3-state Potts model on the two-sublattice honeycomb lattice, with J₁, J₂, J₂′, J₃ and J₄

The infinite two-sublattice honeycomb lattice consists of the integer points (x, y) with x − y ≡ 1 (type A) or 2 (type B) mod 3, with metric R² = x² + xy + y². Each site has one of 3 colours s, and H = Σ J δ(sᵢ, sⱼ), counting each pair once, with couplings labelled by symmetry class.

class | R² | example | pairs per site
1 | 1 | (1,0) to (0,1), A–B | 3/2
2 | 3 | (1,0) to (0,2), A–A | 3/2
2′ | 3 | (2,0) to (0,1), B–B | 3/2
3 | 4 | (1,0) to (−1,0), A–B | 3/2
4 | 7 | (−2,0) to (0,1), A–B | 3

Bound the ground-state energy per site, E₀, for (J₁, J₂, J₂′, J₃, J₄) = (−6, 1, 1, 1, 1), (20, 3, 6, 3, 1), (8, 2, 1, −1, 1) and (20, 7, 10, 1, 5).

With spatial averages P = ⟨δ(sᵢ, sⱼ)⟩, the energy per site is E = (3/2)J₁P₁ + (3/2)J₂P₂ + (3/2)J₂′P₂′ + (3/2)J₃P₃ + 3J₄P₄. An inequality that holds in every state of a small cluster can be averaged over all the cluster's symmetry images. That makes it a linear constraint on these moments in any configuration, periodic or not. Below, a, b, c, … are the values on a cluster's sites, in order, and brackets give the classes of their pairs. Each step adds a constraint that the last optimum violates, and minimizes E again. The steps were picked from a wider search, with the final certificate known.

For (−6, 1, 1, 1, 1), E = −9P₁ + (3/2)P₂ + (3/2)P₂′ + (3/2)P₃ + 3P₄. Term by term, E ≥ −9 at the moments (P₁, P₂, P₂′, P₃, P₄) = (1, 0, 0, 0, 0).
On the triangle a (1,0), b (2,0), c (0,1) [ab, ac in class 1; bc in 2′], weights −1, 1, 1 give ⟨Σ N²⟩ = 3 − 4P₁ + 2P₂′ ≥ 1, or L₁ = 1 − 2P₁ + P₂′ ≥ 0. Here N is the total weight of the sites of one colour, and 3 integers with a given sum have the least Σ N² when as equal as possible. It was −1 at the last optimum; now linear programming gives E ≥ −15/2 at (1, 0, 1, 0, 0).
On the triangle a (1,0), b (0,1), c (0,2) [ab, bc in 1; ac in 2], weights 1, −1, 1 give ⟨Σ N²⟩ = 3 − 4P₁ + 2P₂ ≥ 1, or L₂ = 1 − 2P₁ + P₂ ≥ 0. It was −1; now E ≥ −6 at (1, 1, 1, 0, 0).
On (−1,0), (1,0), (0,1) [bc in 1; ac in 2′; ab in 3], weights 1, 1, −1 give ⟨Σ N²⟩ = 3 − 2P₁ − 2P₂′ + 2P₃ ≥ 1, or L₃ = 1 − P₁ − P₂′ + P₃ ≥ 0. It was −1; now E ≥ −5 at (2/3, 1/3, 1/3, 0, 0).
On a (−1,0), b (1,0), c (0,1), d (0,2) [bc, cd in 1; bd in 2; ac in 2′; ab in 3; ad in 4], weights 1, 1, −1, 1 give ⟨Σ N²⟩ = 4 − 4P₁ + 2P₂ − 2P₂′ + 2P₃ + 2P₄ ≥ 1+1, or L₄ = 1 − 2P₁ + P₂ − P₂′ + P₃ + P₄ ≥ 0. It was −1/3; now E ≥ −9/2 at (1, 1, 1, 1, 0).
The certificate is E + 9/2 = 3L₁ + (3/2)L₄ + (3/2)P₄, in which no term is negative. From above, a search of periodic cells suggests colour 1 at (0,−1), (1,−1), (−1,0), (1,0), (−1,1), (0,1); colour 2 at (2,0), (4,0), (2,1), (3,1), (0,5), (1,5); otherwise colour 3, with periods (3,3), (−3,6) (18-site 3×3 cell). Per cell 18 of 27, 9 of 27, 9 of 27, 9 of 27 and 0 of 54 pairs are alike, and the moments are (2/3, 1/3, 1/3, 1/3, 0), so E₀ = −9/2.
Relative to the ordering energy (a uniformly random configuration’s energy minus this one’s), −1/2 + 9/2 = 4, the gap went 113%, 75%, 38%, 13%, 0, and dropping one constraint reopens it to 75% (L₁) or 13% (L₄). The simpler choice of colour 1 where 4x − y ≡ 1, 2, 7, 19 mod 21; colour 2 for 11, 16, 17, 20; otherwise colour 3 (14-site √7×√7 cell) has moments (4/7, 2/7, 2/7, 1/7, 1/14), so the certificate's nonzero terms are L₁ = 1/7, L₄ = 1/14 and P₄ = 1/14, and it lies 3·(1/7) + (3/2)·(1/14) + (3/2)·(1/14) = 9/14 above the lower bound.

For (20, 3, 6, 3, 1), E = 30P₁ + (9/2)P₂ + 9P₂′ + (9/2)P₃ + 3P₄. With L₁ to L₄, E ≥ 0 at (0, 0, 0, 0, 0).
On the centred triangle a (1,−1), b (1,0), c (2,0), d (0,1) [ab, bc, bd in 1; ac, ad, cd in 2′], unit weights give ⟨Σ N²⟩ = 4 + 6P₁ + 6P₂′ ≥ 4+1+1, or L₅ = −1 + 3P₁ + 3P₂′ ≥ 0. It was −1; now E ≥ 3 at (0, 0, 1/3, 0, 0).
On the parallelogram a (1,0), b (2,0), c (−1,1), d (0,1) [ab, ad, cd in 1; ac in 2; bd in 2′; bc in 4], unit weights give ⟨Σ N²⟩ = 4 + 6P₁ + 2P₂ + 2P₂′ + 2P₄ ≥ 4+1+1, or L₆ = −1 + 3P₁ + P₂ + P₂′ + P₄ ≥ 0. It was −2/3; now E ≥ 5 at (0, 0, 1/3, 0, 2/3).
On the rectangle a (0,−1), b (−1,0), c (1,0), d (0,1) [ab, cd in 1; ac in 2; bd in 2′; ad, bc in 3], unit weights give ⟨Σ N²⟩ = 4 + 4P₁ + 2P₂ + 2P₂′ + 4P₃ ≥ 4+1+1, or L₇ = −1 + 2P₁ + P₂ + P₂′ + 2P₃ ≥ 0. It was −2/3; now E ≥ 6 at (0, 2/3, 1/3, 0, 0).
On a (1,0), b (2,0), c (0,1), d (0,2), e (1,2) [ab, ac, cd, de in 1; ad in 2; bc, be, ce in 2′; ae, bd in 3], unit weights give ⟨Σ N²⟩ = 5 + 8P₁ + 2P₂ + 6P₂′ + 4P₃ ≥ 4+4+1, or L₈ = −2 + 4P₁ + P₂ + 3P₂′ + 2P₃ ≥ 0. It was −1/3; now E ≥ 27/4 at (0, 1/2, 1/2, 0, 0).
On a (1,−1), b (1,0), c (2,0), d (0,1), e (0,2), with [ab] for δ(a, b), add these lines, whose means follow the arrows:
  2([ab] + [bc] + [bd] + [de]) → 8P₁
  2[be] → 2P₂
  [ac] + [ad] + [cd] → 3P₂′
  2[ce] → 2P₃
  2[ae] → 2P₄
Over 3⁵ states the least sum is 3, so L₉ = −3 + 8P₁ + 2P₂ + 3P₂′ + 2P₃ + 2P₄ ≥ 0. It was −1/2; now E ≥ 7 at (0, 1/3, 1/3, 1/3, 1/3).
On a (1,−1), b (1,0), c (2,0), d (−1,1), e (0,1), f (0,2) [ab, bc, be, de, ef in 1; bd, bf, df in 2; ac, ae, ce in 2′; ad, cf in 3; af, cd in 4], weights 1, 2, 1, 1, 2, 1 give ⟨Σ N²⟩ = 12 + 24P₁ + 10P₂ + 10P₂′ + 4P₃ + 4P₄ ≥ 9+9+4, or L₁₀ = −5 + 12P₁ + 5P₂ + 5P₂′ + 2P₃ + 2P₄ ≥ 0. It was −1/3; now E ≥ 85/12 at (0, 4/9, 1/3, 5/18, 5/18).
On a (1,−1), b (1,0), c (2,0), d (−1,1), e (0,1), f (0,2), add:
  6[be] + 4([ab] + [bc] + [de] + [ef]) → 22P₁
  3([bd] + [bf]) + [df] → 7P₂
  3([ae] + [ce]) + [ac] → 7P₂′
  2([ad] + [cf]) → 4P₃
  2([af] + [cd]) → 4P₄
Over 3⁶ states the least sum is 8, so L₁₁ = −8 + 22P₁ + 7P₂ + 7P₂′ + 4P₃ + 4P₄ ≥ 0. It was −1/3; now E ≥ 43/6 at (0, 5/9, 1/3, 2/9, 2/9).
The certificate is E − 43/6 = (2/3)L₅ + (3/4)L₈ + L₉ + (1/4)L₁₁ + (23/2)P₁. Take colour 1 at (−1,0), (2,0), (0,1), (0,4); colour 2 at (0,−1), (1,0), (−1,1), (1,2); otherwise colour 3, with periods (3,−3), (3,3) (12-site cell). Per cell 0 of 18, 10 of 18, 6 of 18, 4 of 18 and 8 of 36 pairs are alike, which matches the optimum, so E₀ = 43/6.
Relative to the ordering energy, 17 − 43/6 = 59/6, the gap went 73%, 42%, 22%, 12%, 4.2%, 1.7%, 0.85%, 0, and dropping one constraint reopens it to 4.2% (L₅), 2.5% (L₈), 2.7% (L₉) or 0.85% (L₁₁). For general couplings the multipliers are (3J₂′ + J₄ − J₂ − 4J₃)/6 on L₅, (3J₃ − 6J₄)/4 on L₈, (J₃ + 5J₄ − 2J₂)/2 on L₉, (2J₂ − J₃ − 2J₄)/4 on L₁₁ and (3J₁ − 5J₂ − 3J₂′ + J₃ − 7J₄)/2 on P₁. Varying J₂ alone, the proof holds for 5/2 ≤ J₂ ≤ 4. Below 5/2 the structure is beaten by colour 1 where x − y ≡ 2 mod 6; colour 2 for 5; otherwise colour 3 (4-site cell), with moments (0, 1, 1/3, 0, 0).

For (8, 2, 1, −1, 1), E = 12P₁ + 3P₂ + (3/2)P₂′ − (3/2)P₃ + 3P₄. With L₁ to L₁₁, E ≥ 0 at (0, 0, 1, 1, 0).
On the sites of L₃, weights −1, 1, 1 give ⟨Σ N²⟩ = 3 + 2P₁ − 2P₂′ − 2P₃ ≥ 1, or L₁₂ = 1 + P₁ − P₂′ − P₃ ≥ 0. It was −1; now E ≥ 3/2 at (0, 1/6, 1/2, 1/2, 1/3).
The certificate is E − 3/2 = 3L₆ + (3/2)L₁₂ + (3/2)P₁. Take colour 1 at (−1,0), (1,0), (3,1), (5,1), (1,2), (0,5); colour 2 at (0,−1), (5,0), (0,1), (2,1), (1,3), (1,5); otherwise colour 3, with periods (3,3), (−3,6) (18-site 3×3 cell). Per cell 0 of 27, 9 of 27, 9 of 27, 18 of 27 and 18 of 54 pairs are alike, and the moments are (0, 1/3, 1/3, 2/3, 1/3), so E₀ = 3/2.
Relative to the ordering energy, 6 − 3/2 = 9/2, the gap went 33%, 0, and dropping one constraint reopens it to 17% (L₆) or 33% (L₁₂). The simpler choice of colour 1 at (1,0), (5,0), (1,2), (1,6); colour 2 at (4,0), (0,1), (2,1), (5,1), (0,4), (1,5); otherwise colour 3, with periods (2,2), (6,−6) (16-site cell) has moments (0, 1/3, 1/3, 7/12, 1/3), so the certificate's nonzero term is L₁₂ = 1/12, and it lies (3/2)·(1/12) = 1/8 above the lower bound.

For (20, 7, 10, 1, 5), E = 30P₁ + (21/2)P₂ + 15P₂′ + (3/2)P₃ + 15P₄. With L₁ to L₁₂, E ≥ 43/4 at (1/3, 0, 0, 1/2, 0).
On a (1,−1), b (−1,0), c (0,1), d (0,2) [cd in 1; ab, ac, bc in 2′; ad, bd in 4], unit weights give ⟨Σ N²⟩ = 4 + 2P₁ + 6P₂′ + 4P₄ ≥ 4+1+1, or L₁₃ = −1 + P₁ + 3P₂′ + 2P₄ ≥ 0. It was −2/3; now E ≥ 189/16 at (1/4, 0, 1/4, 3/8, 0).
On a (1,0), b (2,0), c (3,1), d (0,2) [ab in 1; ad in 2; bc in 2′; bd in 3; ac, cd in 4], unit weights give ⟨Σ N²⟩ = 4 + 2P₁ + 2P₂ + 2P₂′ + 2P₃ + 4P₄ ≥ 4+1+1, or L₁₄ = −1 + P₁ + P₂ + P₂′ + P₃ + 2P₄ ≥ 0. It was −1/8; now E ≥ 12 at (2/17, 6/17, 5/17, 4/17, 0).
On a (1,−1), b (−1,0), c (1,0), d (0,1), e (0,2) [ac, cd, de in 1; ce in 2; ab, ad, bd in 2′; bc in 3; ae, be in 4], unit weights give ⟨Σ N²⟩ = 5 + 6P₁ + 2P₂ + 6P₂′ + 2P₃ + 4P₄ ≥ 4+4+1, or L₁₅ = −2 + 3P₁ + P₂ + 3P₂′ + P₃ + 2P₄ ≥ 0. It was −3/17, but (1/4, 0, 1/4, 1/2, 0) still reaches 12.
On a (0,−1), b (1,0), c (2,0), d (−1,1) [bc in 1; ab, ad, bd in 2; ac, cd in 4], unit weights give ⟨Σ N²⟩ = 4 + 2P₁ + 6P₂ + 4P₄ ≥ 4+1+1, or L₁₆ = −1 + P₁ + 3P₂ + 2P₄ ≥ 0. It was −3/4; now E ≥ 171/14 at (1/7, 2/7, 2/7, 3/7, 0).
On a (1,−1), b (−1,0), c (1,0), d (2,0), e (−1,1), f (0,1), g (−2,2), k (0,2), l (1,2), m (−1,3), add:
  6([cf] + [ef] + [fk]) + 2([ac] + [be] + [cd] + [eg] + [kl] + [km]) → 30P₁
  3([ce] + [ck] + [ek]) → 9P₂
  3([af] + [bf] + [df] + [fg] + [fl] + [fm]) + 2([ab] + [dl] + [gm]) + [ad] + [bg] + [lm] → 27P₂′
  [ae] + [bc] + [cl] + [dk] + [em] + [gk] → 6P₃
  3([ak] + [bk] + [cg] + [cm] + [de] + [el]) → 18P₄
Over 3¹⁰ states the least sum is 18, so L₁₇ = −6 + 10P₁ + 3P₂ + 9P₂′ + 2P₃ + 6P₄ ≥ 0. It was −2/7; now E ≥ 87/7 at (1/7, 2/7, 2/7, 4/7, 0).
On a (2,−2), b (3,−2), c (0,−1), d (1,−1), e (3,−1), f (−1,0), g (2,0), k (−1,1), l (0,1), m (2,1), o (0,2), p (1,2), add:
  [ab] + [ad] + [be] + [cd] + [cf] + [eg] + [fk] + [gm] + [kl] + [lo] + [mp] + [op] → 12P₁
  [ac] + [ae] + [ck] + [em] + [ko] + [mo] → 6P₂
  [bd] + [bg] + [df] + [fl] + [gp] + [lp] → 6P₂′
  [af] + [al] + [bc] + [bm] + [cg] + [dm] + [do] + [el] + [ep] + [fo] + [gk] + [kp] → 12P₄
Over 3¹² states the least sum is 6, so L₁₈ = −1 + 2P₁ + P₂ + P₂′ + 2P₄ ≥ 0. It was −1/7; now E ≥ 51/4 at (0, 3/5, 2/5, 3/10, 0).
The certificate is E − 51/4 = 6L₆ + (3/4)L₁₇ + (9/4)L₁₈. Take colour 1 at (1,0), (1,2); colour 2 at (2,0), (0,1), (2,1); otherwise colour 3, with periods (2,2), (−2,4) (8-site 2×2 cell). Per cell 2 of 12, 2 of 12, 2 of 12, 9 of 12 and 4 of 24 pairs are alike, and the moments are (1/6, 1/6, 1/6, 3/4, 1/6), so 51/4 ≤ E₀ ≤ 103/8. The gap, (3/4)·(1/6) = 1/8, comes from L₁₇ = 1/6. The search did not close it.
Relative to the ordering energy, 24 − 103/8 = 89/8, the gap went 19%, 9.6%, 7.9%, 7.9%, 5.9%, 4.0%, 1.1%, and dropping one constraint widens it to 7.9% (L₆), 3.4% (L₁₇) or 4.0% (L₁₈). The simpler choice of colour 1 at (1,0), (0,1); colour 2 at (2,0), (1,2); otherwise colour 3, with periods (3,0), (0,3) (6-site √3×√3 cell) has moments (1/9, 1/3, 1/3, 1/9, 1/9), so the certificate's nonzero terms are L₆ = 1/9 and L₁₈ = 1/9, and it lies 6·(1/9) + (9/4)·(1/9) = 11/12 above the lower bound.

The searches whose results were kept took 0.6 s.